The ground-state spin of Cr₁₀ as a 10-site fragment of the triangular lattice

All 10 sites are Cr³⁺ (s = 3/2). H = Σ J Sᵢ·Sⱼ over 15 bonds (model values, cm⁻¹):
J = 4 on 1–2, 1–3, 2–3, 3–4, 3–5, 4–5, 4–6, 5–6, 5–8, 5–9, 6–9, 7–8, 7–10, 8–9, 8–10
Without diagonalizing, which total spin from 0 to 15 has the least energy E(S)? M is the total Sᶻ.

Bounds are rounded outwards (lower ones down, upper ones up). Differences and the percentage come from the printed bounds.

Lieb–Mattis fails on the loop 1–2–3–1, with its 3 antiferromagnetic bonds. A best collinear state turns 3, 6, 8 down and frustrates 1–2, 4–5, 5–9, 7–10, for an energy −135 + 2×36 = −63 and |M| = 6. Others tie with it at |M| = 0 and 3. A matrix-product state certifies E(1) ≤ −97.51. Any sector with a lower bound above that is out.

Split H − 10.8M into solvable pieces, whose minima add up to a lower bound. S(A) sums the spins on the sites A, and a ⊗ b → c gives the sizes of two spins and of their sum. M′ is a piece's own M:
  0.8 S₁·S₂ − 2.4M′ is least at 3/2 ⊗ 3/2 → 2: 0.8×(−0.75) − 2.4×2 = −5.4; likewise S₇·S₁₀
  0.1 S₃·S₅ is least at 3/2 ⊗ 3/2 → 0: 0.1×(−3.75) = −0.375; likewise S₅·S₈
  1.2 S₃·S(4,5) is least at 3/2 ⊗ 3 → 3/2: 1.2×(−6) = −7.2; likewise S₈·S(5,9)
  0.1 S₃·S(1,2,4) − 0.4M′ is least at 3/2 ⊗ 9/2 → 3: 0.1×(−8.25) − 0.4×3 = −2.025; likewise S₈·S(7,9,10)
  0.7 S₃·S(1,2,4,5) is least at 3/2 ⊗ 6 → 9/2: 0.7×(−10.5) = −7.35; likewise S₈·S(5,7,9,10)
  2 S₆·S(4,9) − 5M′ is least at 3/2 ⊗ 3 → 3/2: 2×(−6) − 5×(3/2) = −19.5
  1.6 S(1,2,3)² − 7.9M′ is least at spin 3/2: 1.6×3.75 − 7.9×(3/2) = −5.85; likewise S(7,8,10)²
  S(3,4,5)² − 2.5M′ is least at spin 1/2: 0.75 − 2.5×(1/2) = −0.5; likewise S(5,8,9)²
  S(4,5,6)² − 2.9M′ is least at spin 1/2: 0.75 − 2.9×(1/2) = −0.7; likewise S(5,6,9)²
Bonds in several pieces get their full J: 3.2 + 0.8 = 4 on 1–2; 3.2 + 0.7 + 0.1 = 4 on 1–3; 2 + 1.2 + 0.7 + 0.1 = 4 on 3–4, 3–5; 2×2 = 4 on 4–5, 4–6, 5–6 (and bonds equivalent by symmetry). The pieces' fields total 7.9 + 2.4 + 0.4 = 10.7 on 1, 2, 7, 10; 7.9 + 2.5 + 0.4 = 10.8 on 3, 8; 5 + 2.9 + 2.5 + 0.4 = 10.8 on 4, 9; 2×2.9 + 2×2.5 = 10.8 on 5; 5 + 2×2.9 = 10.8 on 6. The field missing on single spins costs at most 4×0.1×(3/2) = 0.6. Subtract the squares' s(s+1) terms, 81. The sum is −2×5.4 − 2×0.375 − 2×7.2 − 2×2.025 − 2×7.35 − 19.5 − 2×5.85 − 2×0.5 − 2×0.7 − 0.6 − 81 = −159.9, so at M = S, E(S) ≥ −159.9 + 10.8S. That reaches −97.51 at S ≈ 5.78, and excludes S ≥ 6.

A moment bound minimizes ⟨H⟩ requiring only ⟨O†O⟩ ≥ 0 for spin polynomials O of a given degree (at degree 3, scalars and vectors on connected sites), and that S² acts as S(S+1) in the moments used. Optimality adds two facts about a sector's lowest state: ⟨[H, Sᵢ·Sⱼ×Sₖ]⟩ = 0, and ⟨[O, [H, O]]⟩ ≥ 0 for O = Σ c Sᵢ·Sⱼ. Certified bounds on E(S) (costs are for S = 1), with a dash where one wasn't run:
S | multiplets | degree 1 (17 moments, <0.1 s) ≥ | degree 2 (290, 0.1 s) ≥ | + optimality (290, 0.2 s) ≥ | + degree 3 (1096, 1 s) ≥ | trial ≤
0 | 4269 | −115.568 | −97.677 | −97.465 | −96.610 | −95.498
1 | 11,925 | −120.047 | −98.770 | −98.482 | −97.654 | −97.510
2 | 17,225 | −121.550 | −98.132 | −97.822 | −96.916 | −95.849
3 | 19,425 | −121.582 | −95.970 | – | – | –
4 | 18,657 | −120.212 | −92.308 | – | – | –
5 | 15,753 | −117.462 | −87.036 | – | – | –
The spins not listed are already excluded.

Degree 1 removes none; degree 2 removes S = 3, 4 and 5; optimality removes S = 0; degree 3 removes S = 2. E(1) is enclosed to 0.144 cm⁻¹ (0.15% of 97.51). So the ground state has S = 1, and not the collinear 0, 3 or 6. The lowest level of another spin lies between −96.916 + 97.51 = 0.594 and −95.849 + 97.654 = 1.805 cm⁻¹ higher.

Uncertified mean ⟨Sᶻᵢ⟩ at M = S = 1 in the last relaxation (trial state in brackets): 0.28 (0.28) on {1,2,7,10}, −0.64 (−0.64) on {3,8}, 0.77 (0.77) on {4,9}, 0.29 (0.30) on {5}, −0.69 (−0.70) on {6}. Over all sites they add up to M, apart from rounding.